Five pairs in 16 uncorrelated levels, with constant pairing

A grain has 16 twofold levels at ε₁, …, ε₁₆ = 0, 0.7, 0.9, 2.6, 2.7, 2.8, 4.2, 6.7, 9, 10.5, 10.7, 11.5, 13.5, 13.5, 14.5, 15. With b_i† creating a pair in level i and n_i = b_i†b_i = 0 or 1, H = Σ 2ε_i n_i − Σ G_ij b_i†b_j, where G_ij = 0.8 for all i and j. Bound the lowest energy E of 10 electrons that are all paired (4,368 states).

Bounds are rounded outwards (lower ones down, upper ones up). Gaps come from the printed numbers.

The best single filling of five levels gives E ≤ 13.8 − 4 = 9.8. Second-order perturbation theory lowers that by 0.8²/0.2 + 0.8²/0.4 + 0.8²/3 + 0.8²/3.2 + … (55 terms) ≈ 7.461, to 2.339, which the bounds below show to be over E. ⟨H⟩ is linear in the positive matrix P_ij = ⟨b_i†b_j⟩ of trace 5, and a single pair's energies are ≥ −4.62, 0.53, 1.60, 3.69, …, so E ≥ 5·(−4.62) = −23.10. Yang's cap of 5·12/16 = 15/4 on P's eigenvalues gives E ≥ (15/4)·(−4.62) + (5/4)·0.53 ≥ −16.67.

Projected BCS gives E ≤ −1.182 and diagonalization gives E ≤ −1.257, a gain of 11.057 on the single filling, and gaps are shares of that. Minimizing ⟨H⟩ under more and more conditions that every state obeys (⪰ 0 marks a Gram matrix) gives lower bounds:
(1) P ⪰ 0, ⟨n_i⟩ ≤ 1 and Σ⟨n_i⟩ = 5 (136 moments, 50 ms): E ≥ −22.562, gap 193%. This optimum has |P(1,2)| = 1.00, above √((1 − ⟨n₁⟩)(1 − ⟨n₂⟩)) = √((1 − 1.00)(1 − 1.00)), which (2) forbids.
(2) Holes, ⟨b_i b_j†⟩ ⪰ 0 (136 moments, 50 ms): E ≥ −13.301, gap 109%.
(3) Positive density matrices for all 120 sets of two levels (256 moments, 0.4 s): E ≥ −13.301, no gain to these digits.
(4) ⟨n_i n_j⟩ ⪰ 0 and Σ_j ⟨n_i n_j⟩ = 5⟨n_i⟩ (256 moments, 0.4 s): E ≥ −1.503, gap 2.2%.
(5) The 32 matrices ⟨m b_i†b_j + (1 − m) b_j b_i†⟩ ⪰ 0, with m = n_k or 1 − n_k and i, j ≠ k (256 moments, 0.5 s): E ≥ −1.503, no gain to these digits.
(6) Both halves of (5) separately, with Σ_(k≠i,j) ⟨n_k b_i†b_j⟩ = 4 P_ij for i ≠ j (1,936 moments, 5 s): E ≥ −1.498, gap 2.2%.
At (5), dropping (2) gives −1.507, (3) gives −11.552 and (4) gives −5.402.

Some of the moments at some of these optima (uncertified), beside the trial states':
optimum | (1) | (2) | (4) | projected BCS | diagonalization
⟨n₁⟩ | 1.00 | 0.50 | 0.82 | 0.81 | 0.82
⟨n₂⟩ | 1.00 | 0.50 | 0.78 | 0.77 | 0.77
⟨n₃⟩ | 1.00 | 0.50 | 0.77 | 0.76 | 0.76
⟨n₄⟩ | 0.44 | 0.50 | 0.58 | 0.58 | 0.58
⟨n₅⟩ | 0.42 | 0.50 | 0.56 | 0.57 | 0.57
⟨n₆⟩ | 0.40 | 0.50 | 0.55 | 0.56 | 0.56
⟨n₇⟩ | 0.24 | 0.50 | 0.35 | 0.37 | 0.36
⟨n₈⟩ | 0.12 | 0.50 | 0.17 | 0.17 | 0.16
⟨n₉⟩ | 0.08 | 0.24 | 0.09 | 0.09 | 0.09
⟨n₁₆⟩ | 0.03 | 0.07 | 0.03 | 0.03 | 0.03
P(5,1) | 0.65 | 0.50 | 0.20 | 0.22 | 0.21
P(5,4) | 0.43 | 0.50 | 0.30 | 0.28 | 0.28
P(5,6) | 0.41 | 0.50 | 0.32 | 0.28 | 0.28
P(5,7) | 0.32 | 0.50 | 0.27 | 0.28 | 0.28
P(5,16) | 0.11 | 0.18 | 0.10 | 0.10 | 0.10
P's top eigenvalue | 5.00 | 5.00 | 2.57 | 2.57 | 2.57

In all, E is −1.498 to −1.257, with the lower bound from step (6), whose own certificate isn't printed. Other sectors are bounded by separate runs of step (6) and of the trial states. A single electron added to level 6 blocks it and brings ε = 2.8, for an energy of 5.918 to 6.193, while 5 pairs have −1.498 to −1.257 and 6 have 5.059 to 5.397. The first minus the mean of the other two, an odd–even difference, is 3.848 to 4.413, so an unpaired electron in this level costs energy.